Sb–H stretches of stibine with 2 quanta

In stibine (SMILES [SbH3]), take 3 Sb–H bonds that share their Sb atom, and no other motion. With Δrᵢ a bond's extension and Morse parameters a = 1.4 Å⁻¹, let xᵢ = aᵢΔrᵢ ∈ ℝ, pᵢ = −i∂/∂xᵢ and yᵢ = 1 − exp(−xᵢ). Masses, angles and B3LYP/def2-TZVPP force constants, rounded, give in cm⁻¹

H = 33.1(p₁² + p₂² + p₃²) − 0.01(p₁p₂ + p₁p₃ + p₂p₃) + 28400(y₁² + y₂² + y₃²) − 120(y₁y₂ + y₁y₃ + y₂y₃).

With eigenvalues E₀ ≤ E₁ ≤ … counted by multiplicity, enclose the cluster E₄ to E₉, in which the bonds share 2 quanta. All claims are about this model, not about experiment.

Bounds, including derived ones and the highest Ritz value, are rounded outwards (lower ones down, upper ones up), and the fraction paid for each cross term is rounded up. Percentages come from the printed numbers.

Uncoupled, the Morse levels are 1939.113(v + ½) − 33.1(v + ½)². In products of those states the cluster's diagonal energies are 6563.1 for |200⟩, |020⟩, |002⟩; 6629.1 for |110⟩, |101⟩, |011⟩. Moving one quantum gives elements such as ⟨200|H|110⟩ = −2.9 and ⟨110|H|101⟩ = −2.1; for harmonic bonds 1 and 2 with a single quantum it would be −0.005·29.29 − 60/29.29 = −2.2, where 29.29 is √(28400/33.1). The eigenvalues of this block are the usual local-mode estimate, and are not bounds.

To count levels, pay for each cross term out of its two squares (2|ab| ≤ a² + b²). That leaves 0.998 of the pᵢ² terms and 0.994 of the yᵢ² terms, so H is at least a sum of Morse oscillators with levels 1931.353(v + ½) − 33.0338(v + ½)². It gives E₄ ≥ 6536.7, which is 25.7 too low. But it has just 10 states with at most 2 quanta, and the lowest of the others, |003⟩, proves E₁₀ ≥ 8269.9.

That is 1639 above the highest Ritz value in those 10 products, 6631.36, so Temple's inequality, with that Ritz vector's variance, gives E₉ ≥ 6631.33. For the other levels it would divide by spacings inside the cluster. Lehmann's method needs only the outer gap: if (H − λ)(H − 8269.9) is negative on a j-dimensional space, then E_(10−j) > λ. The table gives the distance between Lehmann's and Ritz's bounds before rounding (but with their floating-point margins), for three levels and for the widest in the cluster, which is also given relative to the cluster's spread of 68.9.

quanta in the basis | functions | E₀ | E₄ | E₉ | widest | widest/spread | time
≤ 2 | 10 | 0.00013 | 0.017 | 0.017 | 0.029 | 0.042% | 80 ms
≤ 4 | 35 | 7.9×10⁻⁷ | 0.0016 | 0.0012 | 0.0020 | 0.0029% | 70 ms
≤ 6 | 84 | 5.4×10⁻⁸ | 2.0×10⁻⁵ | 1.1×10⁻⁵ | 2.0×10⁻⁵ | 2.9×10⁻⁵% | 100 ms
≤ 8 | 165 | 9.2×10⁻⁸ | 3.9×10⁻⁷ | 2.1×10⁻⁷ | 3.9×10⁻⁷ | 5.7×10⁻⁷% | 500 ms

The best enclosures are 2883.73672 ≤ E₀ ≤ 2883.73673 and the following. The last column is the Ritz state's weight on products with all quanta in one bond, uncertified.

level | enclosure | block's eigenvalue | which is | weight
E₄ | [6562.41090, 6562.41091] | 6562.41955 | too high | 0.99
E₅, E₆ | [6563.02747, 6563.02748] | 6563.03710 | too high | 1.00
E₇ | [6625.49630, 6625.49631] | 6625.5070 | too high | 0.01
E₈, E₉ | [6631.34117, 6631.34118] | 6631.34959 | too high | 0.002

The same calculation encloses the lower clusters. The lowest 3 levels of a cluster span [6.2498, 6.2499] with 1 quantum and [0.61656, 0.61658] with 2. So for these Sb–H bonds the span provably shrinks from 1 to 2 quanta.

Gaps and ratios use the printed bounds unless stated. Intermediate decimals and uncertified values are each rounded from full precision.